A two-dimensional donor in a 60° sector with a Neumann wall: local-energy bounds

In effective atomic units, H = −½∇² − 2/r acts in the 2D continuum region r < 8, 0 < φ < π/3, with ∂ψ/∂r = 0 at r = 8 and ψ = 0 on the flat part of the boundary. Bound E, the lowest level with the angular factor sin 3φ, from both sides. Levels are counted within that sector.

Bounds are rounded outwards (lower ones down, upper ones up). Gaps come from the printed numbers.

The angular factor is an eigenfunction of the angular Laplacian with eigenvalue −9. Put r = 8x and write the radial function as r³ f(x). On 0 < x < 1,
  Hf = [−x f″ − 7f′ − 32f]/(128x).
The boundary condition is f′(1) = −3f(1). If f > 0 inside, E lies between the extremes of the local energy e = Hf/f (Barta). For e to stay finite, f needs f′(0) = −(32/7)f(0) (the cusp).

For f = a₀ + a₁x + a₂x² that means 32a₀ + 7a₁ = 0 and 3a₀ + 4a₁ + 5a₂ = 0, so f = 35 − 160x + 107x². It has a zero between 0 and 1/2, since f(1/2) = −73/4, and gives no bound.

Degree 6 allows:
  f = 42 − 192x + 432x² − 574x³ + 455x⁴ − 199x⁵ + 37x⁶,
  f′ = −192 + 864x − 1722x² + 1820x³ − 995x⁴ + 222x⁵,
  f″ = 864 − 3444x + 5460x² − 3980x³ + 1110x⁴,
  128x·Hf = −768x + 1674x² + 168x³ − 3615x⁴ + 3704x⁵ − 1184x⁶,
  e = (−768 + 1674x + 168x² − 3615x³ + 3704x⁴ − 1184x⁵)/(5376 − 24576x + 55296x² − 73472x³ + 58240x⁴ − 25472x⁵ + 4736x⁶).
Expand both polynomials in x^j(1 − x)^(6 − j):
j | numerator | denominator | ratio
0 | −768 | 5376 | −0.143
1 | −2934 | 7680 | −0.382
2 | −2982 | 13056 | −0.228
3 | −1563 | 9472 | −0.165
4 | −913 | 4480 | −0.204
5 | −187 | 1152 | −0.162
6 | −21 | 128 | −0.164
The denominators are positive, so f has no other zero and e is a weighted mean of the ratios. Rows 1 and 0, rounded outwards, prove −0.383 ≤ E ≤ −0.142. Subdivision sharpens that to −0.235 ≤ E ≤ −0.142, with e least near x = 0.39.

Degree 7 does better:
  f = 56 − 256x + 588x² − 861x³ + 844x⁴ − 537x⁵ + 200x⁶ − 33x⁷,
  f′ = −256 + 1176x − 2583x² + 3376x³ − 2685x⁴ + 1200x⁵ − 231x⁶,
  f″ = 1176 − 5166x + 10128x² − 10740x³ + 6000x⁴ − 1386x⁵,
  128x·Hf = −1216x + 4431x² − 6208x³ + 2527x⁴ + 2784x⁵ − 3397x⁶ + 1056x⁷,
  e = (−1216 + 4431x − 6208x² + 2527x³ + 2784x⁴ − 3397x⁵ + 1056x⁶)/(7168 − 32768x + 75264x² − 110208x³ + 108032x⁴ − 68736x⁵ + 25600x⁶ − 4224x⁷).
Expand both polynomials in x^j(1 − x)^(7 − j):
j | numerator | denominator | ratio
0 | −1216 | 7168 | −0.1696
1 | −4081 | 17408 | −0.2344
2 | −5158 | 29184 | −0.1767
3 | −4608 | 25472 | −0.1809
4 | −3128 | 15360 | −0.2036
5 | −1034 | 5760 | −0.1795
6 | −244 | 1280 | −0.1906
7 | −23 | 128 | −0.1797
Rows 1 and 0, rounded outwards, prove −0.2345 ≤ E ≤ −0.1696. Subdivision sharpens that to −0.1947 ≤ E ≤ −0.1696, with e least near x = 0.32.

The next level in the sector is Δ ≈ 0.225 higher. Polynomials fitted to flatten e about a numerical solution's energy, checked exactly, give:
degree | lower | upper | gap/Δ | seconds
4 | −0.45 | 0.00 | 2.0 | 0.008
6 | −0.201 | −0.173 | 0.12 | 0.01
8 | −0.18783 | −0.18709 | 0.0033 | 0.01
10 | −0.187471 | −0.187457 | 6.2e-5 | 0.02
13 | −0.187464143 | −0.187464127 | 7.1e-8 | 0.03

At E ≈ −0.1875 the eigenfunction's series begins 1 − 4.57x + 10.6x² − 16.7x³ + 19.7x⁴ − 18.8x⁵, and f/56 begins 1 − 4.57x + 10.5x² − 15.4x³ + 15.1x⁴ − 9.59x⁵. The printed f of degree 7 has ⟨r⟩ ≈ 6.070, against 6.035 for the eigenfunction (both uncertified). Its bounds are 0.11 Δ apart, while its mean energy is only 1.7e-4 Δ above E (from unrounded values).

Local-energy bounds on the same level with ∂ψ/∂r = −σψ at r = 8:
σ | lower | upper
0 | −0.18747 | −0.18746
0.1 | −0.17354 | −0.17353
1 | −0.12825 | −0.12824
∞ (ψ = 0) | −0.10291 | −0.10290